Free energy of the three-state Potts ferromagnet on the Lieb lattice

The infinite Lieb lattice has sites A, B and C in each cell (x,y). The bonds are A–B, A–B(−1,0), A–C, A–C(0,−1) and their translates, where a bare letter means cell 0. Each site has one of the colours a, b, c, and δᵢⱼ is 1 for equal colours and 0 otherwise. The Boltzmann weight has a factor 3^δᵢⱼ for each bond. Z sums these weights on a box of N sites with free boundaries. Bound p = lim (ln Z)/N, which is −βf per site.

Bounds are rounded outwards (lower ones down, upper ones up). Gaps and percentages come from the printed numbers.

Give the states a, b, c independent probabilities (8/9, 1/18, 1/18) on A; (3/4, 1/8, 1/8) on B and C. By Gibbs–Bogoliubov, p is at least any state's entropy plus its mean log weight, here 0.6324 + (49/54) ln 3, so p ≥ 1.6292.

Order the sites by y, then x, then letter, and write the weight as a product of one factor W per site, which depends on that site and on a few earlier ones, its shield. Summing over the last site turns its W into a number R(shield), and so on backwards, so each site multiplies Z by between min R and max R. Moving a positive factor from some sites in one W to their translates in another leaves p unchanged, and can make R more even. Each site is numbered 0, and its shield 1, 2, … is the first k of its list, but always includes those before the semicolon, with which it interacts.
A: B(−1,0), C(0,−1); C(1,−1), C(−1,0), C(2,−1), C(−2,0), C(3,−1), C(−3,0)
B: A; C(1,−1), C(2,−1), C(3,−1), C(−1,0), C(4,−1), C(−2,0), C(5,−1)
C: A; C(−1,0), C(−2,0), B, C(1,−1), C(2,−1), C(−3,0), C(3,−1)
Shield states are listed up to permuting the colours.

With nothing moved, only the sites that interact with site 0 matter.
A: W = 3^(δ₀₁ + δ₀₂), so R(aa) = 9 + 2 = 11, R(ab) = 2×3 + 1 = 7.
B: W = 3^δ₀₁, and R = 3 + 2 = 5 always.
C: W = 3^δ₀₁, and R = 3 + 2 = 5 always.
Hence 7 × 5 × 5 ≤ e^(3p) ≤ 11 × 5 × 5, and 1.721 ≤ p ≤ 1.873.

At k = 2, move factors from 1,2 of A to 0,2 of B.
A: W = 3^(δ₀₁ + δ₀₂) · (7/11)^δ₁₂, and R = 63/11 + 2×7/11 = 7 always.
B: W = 3^δ₀₁ · (11/7)^δ₀₂, so R(aa) = 33/7 + 2 = 47/7, R(ab) = 3 + 11/7 + 1 = 39/7.
C: W = 3^δ₀₁, and R = 3 + 2 = 5 always.
Hence 7 × 39/7 × 5 ≤ e^(3p) ≤ 7 × 47/7 × 5, and 1.757 ≤ p ≤ 1.820.

At k = 3, move factors from 1,2 of A to 0,2 of B; 1,3 of A to 0,3 of B; 2,3 of A to 2,0 of C and 1,2 of B to 0,3 of A.
A: W = 3^(δ₀₁ + δ₀₂) · (7/11)^δ₁₂ · (15/16)^(δ₁₃ + δ₂₃) · (6/5)^δ₀₃, so R(aaa) = 8505/1408 + 2×1575/2816 = 315/44, R(aab) = 63/11 + 42/55 + 7/11 = 392/55, R(aba) = R(abb) = 27/8 + 45/16 + 15/16 = 57/8, R(abc) = 2×3 + 6/5 = 36/5.
B: W = 3^δ₀₁ · (11/7)^δ₀₂ · (16/15)^δ₀₃ · (5/6)^δ₁₂, so R(aaa) = 88/21 + 2×5/6 = 41/7, R(aab) = 55/14 + 8/9 + 5/6 = 356/63, R(aba) = 16/5 + 11/7 + 1 = 202/35, R(abb) = 3 + 176/105 + 1 = 596/105, R(abc) = 3 + 11/7 + 16/15 = 592/105.
C: W = 3^δ₀₁ · (16/15)^δ₀₂, so R(aaa) = R(aab) = 16/5 + 2 = 26/5, R(aba) = R(abb) = R(abc) = 3 + 16/15 + 1 = 76/15.
Hence 57/8 × 592/105 × 76/15 ≤ e^(3p) ≤ 36/5 × 41/7 × 26/5, and 1.771 ≤ p ≤ 1.797.

At k = 4, move factors from 1,2 of A to 0,2 of B; 1,3 of A to 0,3 of B; 2,3 of A to 2,0 of C; 1,2 of B to 0,3 of A; 2,3 of B to 2,0 of C and 1,2 of C to 0,4 of A.
A: W = 3^(δ₀₁ + δ₀₂) · (19/30)^δ₁₂ · (29/31)^δ₁₃ · (27/29)^δ₂₃ · (29/24)^δ₀₃ · (31/30)^δ₀₄, so R(aaaa) = 7.302, R(aaab) = 7.120, R(aaba) = 7.289, R(aabb) = 7.124, R(aabc) = 5.7000 + 0.7653 + 0.6544 ≈ 7.120, R(abaa) = 7.246, R(abab) = 7.227, R(abac) = 7.164, R(abba) = 7.192, R(abbb) = 7.212, R(abbc) = 7.130, R(abca) = R(abcb) = 3.100 + 3.000 + 1.208 = 7.308, R(abcc) = 7.249.
B: W = 3^δ₀₁ · (30/19)^δ₀₂ · (31/29)^δ₀₃ · (24/29)^δ₁₂ · (98/99)^δ₂₃, so R(aaaa) = R(aaab) = 4.1482 + 2×0.8192 ≈ 5.787, R(aaba) = R(aabb) = R(aabc) = 3.9201 + 0.8847 + 0.8276 ≈ 5.632, R(abaa) = R(abab) = R(abac) = 3.207 + 1.579 + 1 = 5.786, R(abba) = R(abbb) = R(abbc) = 2.9697 + 1.6708 + 0.9899 ≈ 5.630, R(abca) = R(abcb) = R(abcc) = 3.000 + 1.579 + 1.069 = 5.648.
C: W = 3^δ₀₁ · (29/27)^δ₀₂ · (99/98)^δ₀₂ · (30/31)^δ₁₂, so R(aaaa) = R(aaab) = R(aaba) = R(aabb) = R(aabc) = 3.150 + 2×0.968 = 5.086, and otherwise R = 5.085.
Hence, rounding outwards, 7.119 × 5.630 × 5.085 ≤ e^(3p) ≤ 7.309 × 5.787 × 5.086, and 1.772 ≤ p ≤ 1.791.

Next, arbitrary moved factors are optimized for each side separately, the lower one by a local search. The upper bound is then the Markov entropy decomposition, which replaces the entropy per site by that of a site given its shield. Gaps are relative to Δ = p − 1.5869, the gain over uniformly random states, which is 0.193 at the midpoint of the best bounds.
k | shield states | p ≥ | p ≤ | gap/Δ | time
1 | 4 | 1.721 | 1.873 | 79% | 0.2 s
2 | 6 | 1.757 | 1.820 | 33% | 0.2 s
3 | 15 | 1.773 | 1.792 | 9.8% | 0.2 s
4 | 42 | 1.775 | 1.788 | 6.7% | 0.3 s
5 | 123 | 1.7791 | 1.7821 | 1.6% | 0.4 s
6 | 366 | 1.7796 | 1.7811 | 0.78% | 1 s
7 | 1,095 | 1.77997 | 1.78052 | 0.28% | 7 s
8 | 3,282 | 1.78009 | 1.78032 | 0.12% | 8 s

Adding C(2,−1) for A, C(−1,0) for B and C(1,−1) for C at k = 5 divides the gap by 4.3, while adding C(−1,0) for A, C(3,−1) for B and B for C at k = 4 removes 32% of it. The Bethe approximation, 1.77971, lies 0.20% of Δ below the best lower bound. At k = 6, the upper bound is 1.873 with nothing moved, no better with one-site factors, 1.7832 with pairs, 1.7812 with triples and 1.7811 with four-site factors, as with all factors.

The local distribution that attains the k = 8 upper bound has, uncertified, ⟨δᵢⱼ⟩ = 0.603, against 0.681 in the product state. With the weight 3^(δᵢⱼ) changed to w^(δᵢⱼ), the bounds on p are these.
w | product state ≥ | k = 6 ≥ | k = 6 ≤
3/2 | 1.278 | 1.3041462 | 1.3041475
2 | 1.406 | 1.482179 | 1.482235
5/2 | 1.505 | 1.63919 | 1.63959
3 | 1.629 | 1.7796 | 1.7811
4 | 1.933 | 2.0231 | 2.0303
5 | 2.199 | 2.230 | 2.251
8 | 2.793 | 2.7954 | 2.8009